Pairing of 45 active electrons in Hückel levels of a truncated icosahedron: quasi-spin bounds

Above a frozen core, the model keeps six levels (g_u, g_g+h_g, h_u, t_1u, t_1g, h_g) at ε = 0, 0.56, 0.94, 1.7, 1.94, 2.86 (in model units), with room for 4, 9, 5, 3, 3, 5 time-reversed pairs. Of the 45 electrons, one in g_u stays unpaired (seniority 1), and its fixed energy 0 is left out. With p_j pairs in level j, and S₊ = Σ S_j₊ creating a pair in any state,
H = 1.12 p₂ + 1.88 p₃ + 3.4 p₄ + 3.88 p₅ + 5.72 p₆ − G S₊S₋, G = 0.25.
Bound the lowest energy E in this sector.

Bounds are rounded outwards (lower ones down, upper ones up), and the terms that go into them to the safe side. Gaps come from the printed numbers, unless stated otherwise.

Blocking leaves Ω = 3, 9, 5, 3, 3, 5 places for 22 pairs. The levels are quasi-spins 3/2, 9/2, 5/2, 3/2, 3/2, 5/2, with S_j₊S_j₋ = p_j(Ω_j − p_j + 1). The Fermi sea p = (3, 9, 5, 3, 2, 0) gives E ≤ 37.44 − 0.25·(3·1 + 9·1 + 5·1 + 3·1 + 2·2) = 31.44. The total quasi-spin is ≤ 14, so its Casimir gives S₊S₋ ≤ 22·7 = 154 and E ≥ 37.44 − 0.25·154 = −1.06. The state φ that attains 154 fills each level to 11/14, and has energy (11/14)·69.92 − 38.5 ≤ 16.44.

Schur complement. The state φ draws 22 of 28 places without replacement, so its energy variance is (22·6/27)·[272.3968/28 − (69.92/28)²] ≤ 17.076. Orthogonal to φ the quasi-spin is ≤ 13, so S₊S₋ ≤ 21·6 and H ≥ 37.44 − 0.25·126 = 5.94. With φ's energy rounded down, the lower root of (16.437 − E)(5.94 − E) = 17.076 gives E ≥ 4.50.

Cauchy–Schwarz. Here the hole ordering S₊S₋ = S₋S₊ + 16 does better. With weights w = 0.08, 0.26, 0.17, 0.13, 0.14, 0.22 of sum 1, S₋S₊ ≤ Σ S_j₋S_j₊/w_j, so H ≥ Σ f_j(p_j) − 4 with convex f_j:
f₁ = −(0.25/0.08)(p + 1)(3 − p), increments −3.13, 3.13, 9.38
f₂ = 1.12 p − (0.25/0.26)(p + 1)(9 − p), increments −5.61, −3.69, −1.76, 0.16, …, 9.77
f₃ = 1.88 p − (0.25/0.17)(p + 1)(5 − p), increments −2.53, 0.41, 3.35, 6.29, 9.23
f₄ = 3.4 p − (0.25/0.13)(p + 1)(3 − p), increments 1.48, 5.32, 9.17
f₅ = 3.88 p − (0.25/0.14)(p + 1)(3 − p), increments 2.09, 5.67, 9.24
f₆ = 5.72 p − (0.25/0.22)(p + 1)(5 − p), increments 2.31, 4.58, 6.86, 9.13, 11.40
The 22 smallest increments end at 9.13 (next: 9.17) and give p = (2, 8, 4, 2, 2, 4), so E ≥ −9.375 + 0.306 + 0.167 + 1.03 + 2.402 + 17.198 − 4 ≥ 7.72.

Two-level pieces. Write H as a sum of five pieces, each with one step of the spectrum and a share of G, so that E is at least the sum of their minima. With q pairs above level k, a piece is tridiagonal in q, for two quasi-spins that Perron–Frobenius makes maximal.
k | piece | quasi-spins | q | lowest ≥
1 | 1.12 q − 0.0075 S₊S₋ | 3/2, 25/2 | 19 to 22 | 20.243
2 | 0.76 q − 0.035 S₊S₋ | 6, 8 | 10 to 16 | 3.539
3 | 1.52 q − 0.085 S₊S₋ | 17/2, 11/2 | 5 to 11 | −1.140
4 | 0.48 q − 0.0275 S₊S₋ | 10, 4 | 2 to 8 | −1.560
5 | 1.84 q − 0.095 S₊S₋ | 23/2, 5/2 | 0 to 5 | −8.561
Piece 1 has diagonal (20.26, 21.47, 22.71, 23.98) and off-diagonal −0.0075·(√360, √420, √264). Shifted by −20.243, its pivots are 0.0170, 0.0358, 1.81, 3.7 > 0.
Piece 2 has diagonal (4.73, 5.28, 5.97, 6.8, 7.77, 8.88, 10.13) and off-diagonal −0.035·(√792, √1320, √1560, √1512, √1200, √672). Shifted by −3.539, its pivots are 1.19, 0.926, 0.686, 0.473, 0.318, 0.715, 5.4 > 0.
Piece 5 has diagonal (−4.18, −4.62, −4.68, −4.36, −3.66, −2.58) and off-diagonal −0.095·(√220, √504, √720, √760, √540). Shifted by 8.561, its pivots are 4.38, 3.49, 2.58, 1.68, 0.817, 0.013 > 0.
Summing all five, E ≥ 12.52.

Barta. No off-diagonal element of H is positive, so E is at least the least local energy Hψ/ψ of any ψ > 0. With the amplitude Π x_j^p_j on each placement of the 22 pairs, Hψ/ψ = Σ 2ε_j p_j − G[22 + (Σ p_j/x_j)(Σ (Ω_j − p_j) x_j)]. For x = 1, 0.888, 0.812, 0.664, 0.611, 0.434, the five lowest of the 397 fillings p and the highest are
(3, 3, 5, 3, 3, 5): 63.2 − 0.25·(22 + 33.485·5.328) ≥ 13.09
(2, 4, 5, 3, 3, 5): 64.32 − 0.25·(22 + 33.611·5.44) ≥ 13.10
(0, 6, 5, 3, 3, 5): 66.56 − 0.25·(22 + 33.864·5.664) ≥ 13.10
(3, 9, 5, 3, 2, 0): 37.44 − 0.25·(22 + 27.085·2.781) ≥ 13.10
(3, 4, 4, 3, 3, 5): 62.44 − 0.25·(22 + 33.38·5.252) ≥ 13.11
(0, 9, 5, 3, 3, 2): 52.76 − 0.25·(22 + 30.33·4.302) ≥ 14.64
So E ≥ 13.09.

The projected BCS state (S₁₊ + 0.88 S₂₊ + 0.79 S₃₊ + 0.64 S₄₊ + 0.59 S₅₊ + 0.43 S₆₊)²²|blocked⟩/22! has a squared norm of about 0.293, the t²² coefficient of (1 + t)³ (1 + 0.7744 t)⁹ (1 + 0.6241 t)⁵ (1 + 0.4096 t)³ (1 + 0.3481 t)³ (1 + 0.1849 t)⁵. It has ⟨p⟩ ≈ 2.67, 7.76, 4.17, 2.29, 2.20, 2.92 and, from unrounded values, Σ 2ε_j⟨p_j⟩ ≤ 49.5161 and ⟨S₊S₋⟩ ≥ 142.84026, so E ≤ 49.5161 − 0.25·142.84026 ≤ 13.8061. Barta's least and greatest local energies Hψ/ψ for a converged ψ > 0 (397 components, 30 ms) give 13.8039 ≤ E ≤ 13.8040, with ⟨p⟩ ≈ 2.67, 7.75, 4.18, 2.29, 2.20, 2.92. That upper bound is a gain of 17.636 on the sea, of which this projected state misses 0.012%.

The column G = 0.25 gives the gap from each lower bound above to 13.8040, as a share of that gain. The other two use their own gains, and retuned, unrounded bounds.
method | G = 0.0625 | G = 0.25 | G = 1 | time
Casimir | 1249% | 84% | 15% | <1 ms
Schur | 1128% | 53% | 0.71% | <1 ms
Cauchy–Schwarz | 113% | 34% | 22% | 80 ms
two-level pieces | 206% | 7.3% | 0.34% | 0.1 s
Barta | 138% | 4.0% | 0.13% | 40 ms